Gap of a frustration-free condensate with 4 modes

N bosons with annihilators a, b, c, d have the Hamiltonian H/N, where H = B₁†B₁ + B₂†B₂ + B₃†B₃ + B₄†B₄ and
B₁ = ab − c²
B₂ = ac − c²
B₃ = ac − d²
B₄ = ad − b²
Bound the least nonzero level Δ as N → ∞.

All bounds are rounded outwards (lower ones down, upper ones up). The percentage width comes from the printed bounds.

H is a sum of positive terms hᵢⱼ, one for each pair of particles. On monomials in the creation operators it acts by differentiation, and is an integer matrix. Two particles: H = [[1,0,−2,0], [0,2,−2,−2], [−1,−1,4,0], [0,−1,0,2]] on ab,ac,c²,d²; H = [[1,−2], [−1,2]] on ad,b²; and H = 0 on any other pair. So a pair term has norm at most 5.237.

Upper bounds. A condensate φ on which every B vanishes has zero energy. Move one boson to an eigenvector of the weighted sum of ∇B∇Bᵀ/|φ|². That state is an eigenstate of H/N up to an error of order 1/√N, so each nonzero eigenvalue x is at least Δ. For example, by amplitudes a:b:c:d,
1:0:0:0 has [[0,0,0,0], [0,1,0,0], [0,0,2,0], [0,0,0,1]], x(x − 1)²(x − 2) = 0, so Δ ≤ 1.
1:1:1:1 has [[4,−1,−2,−1], [−1,5,−2,−2], [−2,−2,6,−2], [−1,−2,−2,5]]/4, x(4x − 5)(4x − 7)(x − 2) = 0, so Δ ≤ 5/4.

Lower bounds. H² sums products of pair terms that coincide (≥ 0), share one particle (T) or are disjoint (R ≥ 0). If T + tR ≥ κH for n particles and some fixed t, averaging over the n-subsets of N particles gives T + tR(n − 3)/(N − 3) ≥ κH(N − 2)/(n − 2). For large N the left side is at most H², so Δ ≥ κ/(n − 2). For n = 3, κ is the least generalized eigenvalue away from the zero mode. On the classes of connected states on which H acts:
the 12 states connected to a²b: (κ + 1)κ(κ − 1)(κ − 3)(κ⁷ − 13κ⁶ + 22κ⁵ + 134κ⁴ − 208κ³ − 424κ² + 80κ + 192) = 0, κ = −2.468
abd,acd,b³,b²c,c²d,d³: H = [[2,0,−6,0,−2,0], [0,3,0,−2,−2,−6], [−1,0,6,0,0,0], [0,−1,0,2,0,0], [−1,−1,0,0,4,0], [0,−1,0,0,0,6]], T = [[6,0,−30,0,−2,0], [0,8,0,−4,−2,−30], [−5,0,24,0,2,0], [0,−2,0,0,2,6], [−1,−1,6,2,0,0], [0,−5,0,2,0,24]], (κ² − 4κ − 1)(κ³ − 4κ² − 2κ + 4) = 0, κ = −1.103
That proves nothing.

Lower bounds on Δ as n grows. Knabe's version uses only the n-particle gap ε and the pair term's norm, and the other columns are κ/(n − 2):
n | largest matrix | gap ε of H ≥ | Knabe (ε − 5.237)/(n − 2) | t = 0 | t = 1 | t = 100 | seconds
3 | 12 | 0.213 | none | fails (≈ −2.5) | fails (≈ −2.5) | fails (≈ −2.5) | 0.02
4 | 34 | 0.1899 | none | fails (≈ −1.5) | fails (≈ −1.2) | fails (≈ −0.79) | 0.01
5 | 55 | 0.4805 | none | fails (≈ −0.95) | fails (≈ −0.57) | 0.156 | 0.02
7 | 119 | 1.208 | none | fails (≈ −0.45) | fails (≈ −0.091) | 0.967 | 0.1
10 | 285 | 2.735 | none | fails (≈ −0.20) | 0.165 | 0.9934 | 0.3

So 0.9934 ≤ Δ ≤ 1, a width of 0.66% of the upper bound. A worst state (uncertified) at n = 10, t = 100 has mean composition 90:10:≈0:<1%, against 100:0:0:0% for the best condensate above.